The transverse-field Ising model on a doubly bridged pair of tetrahedra, at Γ = 1

With Pauli matrices on 8 sites, H = C − Γ Σ Xᵢ and C = Σ J ZᵢZⱼ over 14 bonds:
J = 1 on 1–2, 3–4, 5–6, 7–8
J = −1 on 1–3, 1–4, 2–3, 2–4, 3–6, 4–5, 5–7, 5–8, 6–7, 6–8
Bound the lowest energy E₀.

Bounds are rounded outwards (lower ones down, upper ones up), and the values g(b) are rounded down before they are summed. Errors come from the printed bounds.

C is least, −6, in 10 configurations, such as all up, which frustrates 1–2, 3–4, 5–6, 7–8. So −6 − 8×1 = −14 ≤ E₀ ≤ −8, the energy with every X = 1. Give each site half of its bonds' energy, of size at most ½Σ|J|. Xᵢ anticommutes with that, so E₀ ≥ −4×√(1² + 1.5²) − 4×√(1² + 2²) ≥ −16.156. That ignores frustration. Sharing out only 0.25C, and bounding the rest by C's minimum, E₀ ≥ −0.75×6 − 4×√(1² + 0.375²) − 4×√(1² + 0.5²) ≥ −13.245.

No off-diagonal element is positive, so E₀ ≥ min Hψ/ψ over configurations, for any ψ > 0 (Barta). Take ψ = r^(C/2) with r = 0.725. If flipping site i raises C by 2bᵢ, then Hψ/ψ = Σ g(bᵢ) with g(b) = −b/2 − 0.725ᵇ, which is at least −2.277 at b = 4, −1.882 at 3, −1.526 at 2, −1.225 at 1, −1 at 0, −0.88 at −1, −0.903 at −2, −1.125 at −3, −1.62 at −4. The worst configuration at each value of C:
C | configurations | down spins of the worst | Hψ/ψ
−6 | 10 | {} | 4g(2) + 4g(1) ≥ −11.004
−4 | 40 | {1,4,5} | g(4) + 2g(2) + 2g(1) + g(0) + 2g(−1) ≥ −10.539
−2 | 74 | {4,5} | 2g(4) + 2g(0) + 4g(−1) ≥ −10.074
0 | 56 | {1,5} | g(4) + g(3) + g(0) + 3g(−1) + 2g(−2) ≥ −9.605
2 | 20 | {1,2} | 2g(2) + 2g(1) + 2g(−2) + 2g(−3) ≥ −9.558
4 | 24 | {1,3,5,6} | g(2) + 2g(1) + g(0) + g(−2) + 2g(−3) + g(−4) ≥ −9.749
6 | 20 | {3,4} | 2g(1) + 2g(0) + 2g(−3) + 2g(−4) ≥ −9.94
8 | 8 | {1,5,6} | g(3) + g(−1) + 2g(−2) + 2g(−3) + 2g(−4) ≥ −10.058
10 | 2 | {3,4,5,6} | 4g(−2) + 4g(−3) ≥ −8.112
14 | 2 | {1,2,5,6} | 4g(−3) + 4g(−4) ≥ −10.98
So Barta's bound is E₀ ≥ −11.004.

The eigenvector certifies −10.07233 ≤ E₀ ≤ −10.07232. It has mean X ≈ 0.83, and weight ≈ 0.27 on the 10 minima of C. Optimized Barta and Rayleigh bounds, with sizes counted after symmetry, and errors from that upper end relative to the 2.07232 that it gains below −8:
  log ψ ∝ C (1 parameter): −11.001 (45%) and −9.998 (3.6%)
  a weight per bond (4 parameters): −10.744 (32%) and −10.041 (1.5%)
  + ZᵢZⱼ at distance 2 (6 parameters): −10.461 (19%) and −10.0651 (0.35%)
  + all ZᵢZⱼ (7 parameters): −10.375 (15%) and −10.0660 (0.30%)
  + any function of each bᵢ (10 parameters): −10.130 (2.8%) and −10.07175 (0.028%)
Minimizing ⟨H⟩ subject only to ⟨O†O⟩ ≥ 0 needs no enumeration. It gives −10.247 (8.4%; 23 moments) with O spanned by 1 and single Paulis, −10.247 (8.4%; 46 moments) with bond ZZ too and −10.0753 (0.14%; 223 moments, 0.2 s) with all bond strings.

The two simple lower bounds at other fields, each retuned, with wC shared out among the sites and the rest bounded by C's minimum:
Γ | w | anticommutation ≥ | r | Barta ≥ | E₀ ≤
0.25 | 0.05 | −7.83 | 0.52 | −6.80 | −6.30
3 | 0.8 | −27.73 | 0.8682 | −25.47 | −24.92
10 | 1 | −81.24 | 0.9536 | −80.52 | −80.32